An electron in a nanocrystal of cubic symmetry with 42 facets

In nm, the crystal is cut out by x ≤ 6, x + y ≤ 8 and 2x + y + z ≤ 15, with their images under every permutation and sign change of x, y and z. Bound the lowest eigenvalue λ of the continuum −∇² with hard walls, and the confinement energy 38.1λ/m meV for an effective mass of m = 0.25 electron masses.

Bounds are rounded outwards (lower ones down, upper ones up). Gaps, percentages and energies in meV come from the printed bounds.

facet | copies | corners | area | distance from (0, 0, 0) | copies×area/distance
x = 6 | 6 | (6, −2, −1), (6, −1, −2), (6, 1, −2), (6, 2, −1), (6, 2, 1), (6, 1, 2), (6, −1, 2), (6, −2, 1) | 14 | 6 | 14
x + y = 8 | 12 | (6, 2, −1), (4, 4, −3), (2, 6, −1), (2, 6, 1), (4, 4, 3), (6, 2, 1) | 16√2 | 4√2 | 48
2x + y + z = 15 | 24 | (6, 1, 2), (6, 2, 1), (4, 4, 3), (15/4, 15/4, 15/4), (4, 3, 4) | 17√6/8 | 5√6/2 | 102/5

The volume is 168 + 512 + 255 = 935, and a ball of that volume has a lower level (Faber–Krahn), so λ ≥ 0.2682. A trial state that is constant on scaled copies of the surface gives λ ≤ π²Σ(area/distance)/(3×volume) ≈ π²×82.400/(3×935.00), at most 0.2900.

The section at height z or −z has the area S = 112 for 0 ≤ z ≤ 1, 108 + 8z − 4z² for 1 ≤ z ≤ 2, 124 − 4z² for 2 ≤ z ≤ 3, 148 − 16z − 4z²/3 for 3 ≤ z ≤ 15/4, −2 + 64z − 12z² for 15/4 ≤ z ≤ 4 and 254 − 64z + 4z² for 4 ≤ z ≤ 6. By Faber–Krahn in the plane it costs at least V = (2.4048255…)²π/S, so the lowest level of −f″ + Vf is a lower bound. With each slab's least V, integrate −f″ + Vf = 0.249f downwards from f(6) = 0:

down to z | largest S | V ≥ | −f′/f
5.6 | 21.04 | 0.863 | 2.58
5.2 | 29.36 | 0.618 | 1.35
4.8 | 38.96 | 0.466 | 0.938
4.4 | 49.84 | 0.364 | 0.716
4 | 62.00 | 0.293 | 0.571
3.6 | 73.12 | 0.248 | 0.464
3.2 | 83.15 | 0.218 | 0.381
2.8 | 92.64 | 0.196 | 0.312
2.4 | 101.0 | 0.179 | 0.252
2 | 108.0 | 0.168 | 0.200
1.6 | 110.6 | 0.164 | 0.153
1.2 | 111.8 | 0.162 | 0.111
0.8 | 112.0 | 0.162 | 0.073
0.4 | 112.0 | 0.162 | 0.037
0 | 112.0 | 0.162 | 0.0021

With no node and f still growing at the middle, λ ≥ 0.249. Among states even under x → −x, y → −y and z → −z, Liu's Crouzeix–Raviart bound (14585 faces) puts the first two levels above 0.260 and 0.78. Given the second, Lehmann–Goerisch turns each Ritz upper bound into a lower one, here with polynomials on 183 tetrahedra:

degree | functions | lower | upper | gap/upper | time
2 | 232 | 0.2711 | 0.2765 | 2.0% | 40 ms
3 | 792 | 0.27287 | 0.27316 | 0.11% | 80 ms
4 | 1892 | 0.272960 | 0.273042 | 0.030% | 0.2 s
6 | 6444 | 0.272991 | 0.273006 | 0.0055% | 1.4 s

With 0.272991 ≤ λ ≤ 0.273006, the energy is 41.6038 to 41.6062 meV, of which Faber–Krahn proves 98% and the slices 91%. The lowest level that is odd under x → −x lies in [0.55750, 0.55775], by the same method, so it is 43.356 to 43.398 meV higher.